One- and two-photon Jaynes–Cummings model: lowest level of a sector

A doublet (σz = ±1, σ₊ = σ₋† = |↑⟩⟨↓|) couples to an untruncated oscillator a. In units of a's quantum,
H = a†a + 1.5σz + 0.6(a²σ₊ + a†²σ₋) + 0.2(aσ₊ + a†σ₋).
Enclose the lowest energy E among the states that H connects to |1,↓⟩ (one quantum).

Bounds are rounded outwards (lower ones down, upper ones up). Gaps, misses and percentage errors come from the printed numbers.

a²σ₊ annihilates |1,↓⟩, and aσ₊ and a†²σ₋ alternately generate |1,↓⟩, |0,↑⟩, |2,↓⟩, |1,↑⟩, |3,↓⟩, …. In this chain d(n) = ⟨n|H|n⟩ and β(n) = ⟨n−1|H|n⟩², counting sites from 0.
|j+1,↓⟩: d(2j) = (j+1) − 1.5 = j − 0.5, β(2j) = 0.36j(j+1).
|j,↑⟩: d(2j+1) = j + 1.5, β(2j+1) = 0.04(j+1).
Thus d = −0.5, 1.5, 0.5, 2.5, 1.5, 3.5, 2.5, 4.5, … and β = 0, 0.04, 0.72, 0.08, 2.16, 0.12, 4.32, 0.16, ….

For any weight q > 0, a link can lower the energy by at most qψ(n)² + (β/q)ψ(n−1)², by a completed square. So H ≥ diag R, with R(n) = d(n) − q(n) − β(n+1)/q(n+1) and q(0) = 0. The weights q(2j) = 0.5(j+1) and q(2j+1) = 0.25(j+1) give, for n ≥ 1,
R(2j) = j − 0.5 − 0.5(j+1) − 0.16 = 0.5j − 1.16,
R(2j+1) = j + 1.5 − 0.25(j+1) − 0.72(j+1) = 0.03j + 0.53.
So R = −0.66, 0.53, −0.66, 0.56, −0.16, … and E ≥ R(0) = −0.66.

Now keep sites 0 to 3 exact. For the tail, q(2j) = 0.64(j+1) and q(2j+1) = 0.4(j+1) give, for n ≥ 1,
R(2j) = j − 0.5 − 0.64(j+1) − 0.1 = 0.36j − 1.24,
R(2j+1) = j + 1.5 − 0.4(j+1) − 0.5625(j+1) = 0.0375j + 0.5375.
Beyond site 3, R(n) ≥ R(4) = −0.52 ≥ x = −0.5309, so there the pivots of H − x, eliminated inwards by p(n) = d(n) − x − β(n+1)/p(n+1), are at least q(n). From q(4) = 1.92, rounding down:
p(3): 3.0309 − 2.16/1.92 → 1.9059
p(2): 1.0309 − 0.08/1.9059 → 0.9889
p(1): 2.0309 − 0.72/0.9889 → 1.3028
p(0): 0.0309 − 0.04/1.3028 → 0.0001
All are positive, so E ≥ −0.5309. The state ψ = (100, −15, 13, −1) has Σψ² = 10395 and Σdψ² = −5000 + 337.5 + 84.5 + 2.5 = −4575.5, and the links subtract 2(1500√0.04 + 195√0.72 + 13√0.08) ≥ 938.2, so ⟨H⟩ ≤ (−4575.5 − 938.2)/10395 ≤ −0.5304.

The coupling lowers the level by S = d(0) − E ≈ 0.0307. Each row is a separate certificate, whose pivots keep more digits than the worked ones.
last site kept | lower (pivots) | upper (chain cut there) | gap/S | time
1 | −0.88 (tail) | −0.51 | 12 | 4 ms
2 | −0.5318 | −0.5300 | 0.059 | 2 ms
3 | −0.53072 | −0.53045 | 0.0088 | 3 ms
4 | −0.530708 | −0.530688 | 6.5e-4 | 3 ms
6 | −0.53069707 | −0.53069689 | 5.9e-6 | 3 ms
7 | −0.530696987 | −0.530696942 | 1.5e-6 | 4 ms
(tail): set by the least R further out.

The bound −0.66 misses by 421% of S, of which 21% is ⟨R⟩ − R(0) and 79% the dropped squares. Uncertified, ⟨a†a⟩ ≈ 0.994 and ⟨σz⟩ ≈ −0.954.

Second-order perturbation theory about site 0 gives −0.5 − 0.04/2 ≈ −0.5200, which is too high by 35% of S. Fourth order adds (0.04/2²)(0.04/2 − 0.72/1) ≈ −0.0070, and the sum, −0.5270, is too high by 12% of S.

With the couplings scaled by λ, new round weights, and the miss and S taken from each row's upper bound:
λ | bound from the least R | E | its miss/S
0.25 | −0.50313 | [−0.50128, −0.50127] | 146%
0.5 | −0.51250 | [−0.50548, −0.50547] | 129%
1.5 | −2.063 | [−0.710, −0.709] | 648%